Seven quantum particles joined as a network of 11 bonds: bounds from springs

Seven distinguishable particles of mass 1 move in the three-dimensional continuum at zero total momentum. They are bonded along 12, 14, 15, 23, 26, 34, 35, 46, 47, 56, 57, and H = Σpᵢ²/2mᵢ + Σ_bonds v(r), with ħ = 1. Bound the ground-state energy E for v = −1/r and v = r⁴.

Bounds are rounded outwards (lower ones down, upper ones up), and the constants in their formulas in the safe direction. Percentages come from the printed numbers.

If the kinetic energy is at least Σap², with each p conjugate to its bond, then E is at least the sum of the lowest levels e(a) of ap² + v. The naive split divides each particle's 1/2m equally among its bonds. Any springs kr²/2 on the bonds give a split that wastes nothing: if their ground state has ⟨r²⟩ = (3/2)D on a bond, then a = kD²/2 and p = Σₗ⟨rₗ·r⟩pₗ/⟨r²⟩ (optimized Hall–Post). In the tables D, a and e are rounded down in turn, and sums count each bond of a row. For k = 1 the normal modes' z = ω² solve (z − 3)²(z − 4)(z³ − 12z² + 42z − 42) = 0, and are 1.74, 3, 3, 3.66, 4, 6.60, so Σω = ΣD ≈ 11.27.
bonds | naive a | D | a
12, 23, 26 | 1/6 + 1/6 = 1/3 | 1.04128 | 0.54213
14, 15, 34, 35, 46, 56 | 1/6 + 1/8 = 7/24 | 0.99513 | 0.49514
47, 57 | 1/8 + 1/4 = 3/8 | 1.08519 | 0.58881

For v = −1/r, scaling gives e(a) = −0.25/a. The best springs obey k ∝ 1/D^(3/2), solved by iteration (0.06 s) and rounded.
bond | naive e | e at k = 1 | tuned k | D | a | e
12 (×3) | −0.7500 | −0.4612 | 0.9 | 1.0828 | 0.5276 | −0.4739
14 (×6) | −0.8572 | −0.5050 | 1 | 1.0110 | 0.5110 | −0.4893
47 (×2) | −0.6667 | −0.4246 | 0.76 | 1.2114 | 0.5576 | −0.4484
Summing over bonds gives E ≥ −8.7266 (naive), −5.2628 (k = 1) and −5.2543 (tuned k). Parabolas α + 0.0826 kr²/2 that touch v lie above it, so envelope theory gives Σα + (3/2)Σω ≤ −7.0039 + 16.2468 × √0.0826, and E ≤ −2.3345. A Gaussian with variances sD has ⟨H⟩ ≤ 4.0617/s − 8.5112/√s, so E ≤ −4.4587 at s = 0.911. Write it as exp(−ρ²/4s). Any function of this hyperradius ρ sees at most −0.90260∇² − 34.580/ρ in 18 dimensions, the operator that reproduces those terms, so E ≤ −4.5841.
Thus −5.2543 ≤ E ≤ −4.5841. Relative to the best upper bound, the three splits fall short by 90%, 15% and 15%, and the envelope misses by 49%. Tuning the springs closes 1% of the gap left at k = 1.

For v = r⁴, scaling gives e(a) ≥ 3.79967 a^(2/3). The best springs obey k ∝ D, solved by iteration (0.05 s) and rounded.
bond | naive e | e at k = 1 | tuned k | D | a | e
12 (×3) | 1.826 | 2.52628 | 0.97 | 1.06150 | 0.54648 | 2.53977
14 (×6) | 1.671 | 2.37810 | 0.94 | 1.02189 | 0.49080 | 2.36418
47 (×2) | 1.975 | 2.66929 | 1 | 1.09187 | 0.59609 | 2.69124
Summing over bonds gives E ≥ 19.454 (naive), 27.18602 (k = 1) and 27.18687 (tuned k). Parabolas α + 3.5 kr²/2 that touch v lie below it, so envelope theory gives Σα + (3/2)Σω ≥ −7.752 + 16.554 × √3.5, and E ≥ 23.217. A Gaussian with variances sD has ⟨H⟩ ≤ 4.1386/s + 180.46 s², so E ≤ 27.530 at s = 0.226. Functions of its hyperradius see at most −0.91969∇² + 0.50128 ρ⁴ in 18 dimensions, so E ≤ 27.439.
Thus 27.18687 ≤ E ≤ 27.439. Relative to the best upper bound, the three splits fall short by 29%, 0.92% and 0.92%, and the envelope misses by 15%. Tuning the springs closes under 1% of the gap left at k = 1.